Extended Bose–Hubbard model on the Lieb lattice at filling 1

Each site of the infinite Lieb lattice (A sites at the corners of squares and B sites on their edges) holds any number of bosons, n = b†b. An A site (1/3 of all) has 4 neighbours, and a B site has 2 neighbours.
H = −Σ_⟨ij⟩ K_ij + 12 Σ_⟨ij⟩ n_i n_j + Σ u_i, with K_ij = b_i†b_j + h.c. and u = 15n(n − 1).
Bound e, the lowest energy per site at mean density ⟨n⟩ = 1.

Bounds and percentage ranges are rounded outwards (lower ends down, upper ends up). Gaps and other percentages come from the printed numbers.

Anderson's bound writes H as a sum of overlapping cluster Hamiltonians h, each at least its lowest level. A chemical potential handles the density: replacing u by v = u − 29.4n shifts e by −29.4. Each h conserves N = Σ n, so small N can be diagonalized (levels at or near the minimum are rounded down, to certified floors). For the tail of large N, h is bounded by a sum of one-site floors, since ±K_ij ≤ n_i + n_j, and n_i n_j ≥ 0.
A bond, from A to B, has h = −K₁₂ + 12n₁n₂ + ¼v₁ + ½v₂. On |0, 2⟩, |1, 1⟩, |2, 0⟩ it is [−14.4, −√2, 0; −√2, −10.05, −√2; 0, −√2, −7.2]. For N = 0…5 the lowest levels are 0, −14.834, −14.8416, −1.344, 14.96, 37.783. For whole n the floor is 3.75n² − 12.1n ≥ 10n − 32.55 on A and 7.5n² − 23.2n ≥ 10n − 36.4 on B, so h ≥ 10N − 68.95, which is at least −8.95 from N = 6 on. So e ≥ 29.4 + 4/3 × (−14.8416) ≥ 9.611.

For the star of bonds around an A site, let h be u − 30.2n at the centre, plus the mean of 2u − 60.4n − 4K + 48n n_centre over its 4 neighbours. For N = 0…9 the lowest levels are 0, −30.46, −35.903, −45.98, −60.596, −61.033, −61.0481, −61.007, −60.95, −46.228, and none is below −31.340 from there to N = 13. For whole n the floor is 15n² − 49.2n ≥ 15n − 68.4 on the centre and 7.5n² − 23.6n ≥ 15n − 48.3 on each of 4 tips, so h ≥ 15N − 261.6, which is at least −51.6 from N = 14 on. The stars add up to H with u replaced by u − 30.2n, so e ≥ 30.2 + 1/3 × (−61.0481) ≥ 9.850.

Trial states bound e from above. The best Gutzwiller product of one-site states that was found has probabilities P(0), P(1), … ≈ 0.995, 0.005, <0.001, … with |⟨b⟩| = 0.07 on A, and <0.001, 0.502, 0.498, <0.001, … with |⟨b⟩| = 0.72 on B. From its unrounded amplitudes, on-site energy 9.9541, neighbours' interaction 0.1121 and hopping −0.1306 give e ≤ 9.936. Products of clusters of 2 and 1 sites, holding 1/4 of the bonds, give 9.922. Those of 4 sites, holding 9/16 of the bonds, give 9.902.

In the table, a cluster's bonds first have equal weights within a class, each with its share of its ends. Then each u, n, K_ij and n_i n_j gets its own weight. The chemical potential is optimized for every entry. Sectors up to the listed N (lower for a row's smaller clusters) are certified one by one, on symmetric states, which hold the lowest level by Perron–Frobenius. A double star is a bond and every bond that touches it. Gaps from the reweighted bounds to 9.902 are relative to T = 0.198, the size of the hopping energy in the cluster product.
clusters | sites | N ≤ | states in the largest sector | e ≥ (equal) | e ≥ (reweighted) | gap | seconds
bonds | 2 | 24 | 25 | 9.616 | 9.616 | 144% | 0.2
stars | 5, 3 | 15 | 295 | 9.710 | 9.850 | 26% | 0.9
double stars | 6 | 18 | 7786 | 9.796 | 9.850 | 26% | 4

Once averaged over the lattice's symmetries, a state has the same ⟨n⟩, ⟨u⟩ and ⟨K⟩ throughout each class, and reweighting exploits that. The optimum of the equally weighted double stars has these uncertified averages:
part | averages | its best share of the class's u or K
α: 1 B site of degree 2 | ⟨n⟩ = 1.77, ⟨u⟩ = 23.13 | 0.35
β: 1 A site of degree 4 | ⟨n⟩ = 0.02, ⟨u⟩ = 0.002 | 0.96
γ: 3 B sites of degree 1 | ⟨n⟩ = 1.30, ⟨u⟩ = 8.96 | 0.65
δ: 1 A site of degree 1 | ⟨n⟩ = 0.07, ⟨u⟩ = 0.01 | 0.04
1 bond α–β | ⟨K⟩ = 0.23 | 0.31
3 bonds β–γ | ⟨K⟩ = 0.20 | 0.68
1 bond α–δ | ⟨K⟩ = 0.68 | 0.01
After reweighting, ⟨u⟩ = 14.79 on B sites, ⟨u⟩ = 0.0001 to 0.002 on A sites and ⟨K⟩ = 0.23 on bonds. Leaving the weights of n, of u or of the bonds unoptimized gives 9.844, 9.850 or 9.829. With all weights free, also making equivalent sites agree on every P(n) up to n = 4 adds nothing visible. At the reweighted optimum (9.850) the 6-site cluster has N = 6. Thus 9.850 ≤ e ≤ 9.902, and the Gutzwiller bound is too high by 17% to 44% of T.

With the hopping scaled by s, using reweighted stars:
s | e ≥ | Gutzwiller e ≤ | its largest |⟨b⟩|
1/4 | 9.990 | 9.997 | 0.71
1/2 | 9.962 | 9.985 | 0.71
3/4 | 9.916 | 9.965 | 0.71
5/4 | 9.765 | 9.899 | 0.72
3/2 | 9.661 | 9.853 | 0.73
2 | 9.391 | 9.732 | 0.74
As e is concave in s, the true hopping energy at s = 1 is at least (9.661 − 9.902)/0.5 = −0.482 and at most (9.902 − 9.962)/0.5 = −0.12.